Is there a gap in a qubit chain with the move 010 ↔ 100?

Each site of an infinite chain has the states |0⟩, |1⟩, and H = Σhᵢ, where hᵢ acts on 3 consecutive sites as P₁ + (1/2)P₂, with orthogonal projectors on
P₁: 2|010⟩ − |100⟩
P₂: the span of |011⟩, |111⟩
Bound Δ, the infimum of the positive spectrum over all finite defects and domain walls between zero-energy states.

All bounds are rounded outwards (lower ones down, upper ones up). The percentage width comes from the printed bounds, as does the percentage after “at least”, which is rounded down.

The moves conserve the count N(1). Up to period 3, the repeating pattern on which no term acts is 0.

Upper bounds. H maps a finite defect in such patterns only to other shapes and positions of it, and any positive level among these is at least Δ (z is the Bloch phase per step, tried at ±1). A search of hundreds of defects for low levels gave this example:
- …000 1 000… only hops, in steps of 1. On it 5H = 5 − 2z − 2z⁻¹. At z = 1 this is 1/5.

On 4 sites, h₁+h₂ splits the strings on which it acts into connected classes:
0010 0100 1000: [[4,−2,0], [−2,5,−2], [0,−2,1]]/5, eigenvalues 0, 3/5, 7/5
0011 (and 3 more with this spectrum): 1/2
0101 1001 (and 1 more with this spectrum): [[4,−2], [−2,1]]/5, eigenvalues 0, 1
0111 (and 1 more with this spectrum): 1

On 5 sites, h₁+h₂+h₃ has these classes:
00010 00100 01000 10000: [[4,−2,0,0], [−2,5,−2,0], [0,−2,5,−2], [0,0,−2,1]]/5, characteristic polynomial x(x − 1)(25x² − 50x + 17), eigenvalues 0, (5 − 2√2)/5, 1, (5 + 2√2)/5
00011 (and 5 more with this spectrum): 1/2
00101 01001 10001: [[4,−2,0], [−2,5,−2], [0,−2,1]]/5, eigenvalues 0, 3/5, 7/5
00111 (and 3 more with this spectrum): 1
01010 01100 10010 10100 11000: [[16,−4,−4,0,0], [−4,7,0,0,0], [−4,0,10,−4,0], [0,0,−4,10,−4], [0,0,0,−4,2]]/10, characteristic polynomial 1250x⁵ − 5625x⁴ + 8675x³ − 5375x² + 1143x − 4, eigenvalues 0.00356, 0.474, 0.716, 1.37, …
01011 10011: [[13,−4], [−4,7]]/10, eigenvalues 1/2, 3/2
01111 (and 1 more with this spectrum): 3/2
10101 11001: [[4,−2], [−2,1]]/5, eigenvalues 0, 1
11010 11100: [[8,−4], [−4,7]]/10, characteristic polynomial 10x² − 15x + 4, eigenvalues (15 − √65)/20, (15 + √65)/20

A short certificate, checked exactly, is M = 0.2{h₁,h₂} + 0.4{h₂,h₃} + 0.4{h₃,h₄} + 0.1{h₁,h₃} + 0.9{h₂,h₄} + {h₁,h₄} + ΣᵢΣ_P aᵢ(P) g(P) Pᵢ ≥ 0, where h = Σg(P) P:
projector | g | a₁, a₂, a₃, a₄ | g − Σa
P₁ | 1 | 0.1, 0.23, 0.3, 0.18 | 0.19
P₂ | 1/2 | 0.05, 0.2, 0.05, 0.01 | 0.19
The anticommutators have total weight 1 at each distance up to 3, as in H², and farther terms commute and have products ≥ 0. So the translates of M add up to at most H² − 0.19H, and Δ ≥ 0.19.

Lower bounds. Let εₘ be the least nonzero level of m consecutive terms with open ends. Terms more than 2 apart commute, so their products are ≥ 0, and ‖h‖ ≤ 1. Squaring the block and adding its translates, as Knabe did, then gives Δ ≥ (mεₘ − 2²)/(m − 2), which no length below makes positive. More flexibly, a semidefinite program makes Σᵢⱼhᵢhⱼ/(m − |i − j|) − γΣhᵢ/m + Y⊗1 − 1⊗Y ≥ 0 on the block, where Y acts on the excited states of m − 1 terms, within each class of strings that they connect. Over all translates Y cancels and only distant products are missing, so H² ≥ γH and Δ ≥ γ.
m | largest matrix | εₘ ≥ | in the class of | unknowns in Y | γ | seconds
3 | 5 | 0.00355 | 01010 | 11 | fails (≈ −0.88) | 0.03
4 | 9 | 0.00355 | 010101 | 43 | 0.199999 | 0.2
5 | 14 | 0.00377 | 0010101 | – | not run | 0.04
6 | 28 | 0.00378 | 00001010 | – | not run | 0.07
7 | 48 | 0.00378 | 000001010 | – | not run | 0.1
8 | 90 | 0.00378 | 0000001010 | – | not run | 0.2
9 | 165 | 0.00378 | 00000001010 | – | not run | 0.4

What mattered at m = 4. Each version of that inequality is limited by a worst block state (uncertified), whose products at distance 0, 1, … add up to about the best γ, in units of its energy. With Y = 0 it has 50, 1, 49, ≈0% of its energy on successive terms, whereas Y forces equal shares.
version | % of its energy in the leading parts of h | products by distance | γ
Y = 0 | P₁: 92, P₂: 8 | 0.960, −0.026, −1.856, ≈0 | none
no products beyond distance 2 | P₁: 100 | 1.000, −0.800, ≈0 | 0.199999
full | P₁: 100 | 1.000, −0.800, ≈0, ≈0 | 0.199999

So 0.199999 ≤ Δ ≤ 1/5, a width of under 0.001% of the upper bound. The level ε₉ ≤ 0.00379, with 48, 3, 46, 3, <1, ≈0, ≈0, ≈0, ≈0% of its energy on successive terms, lies at least 98% below Δ: the ends put it inside the bulk gap.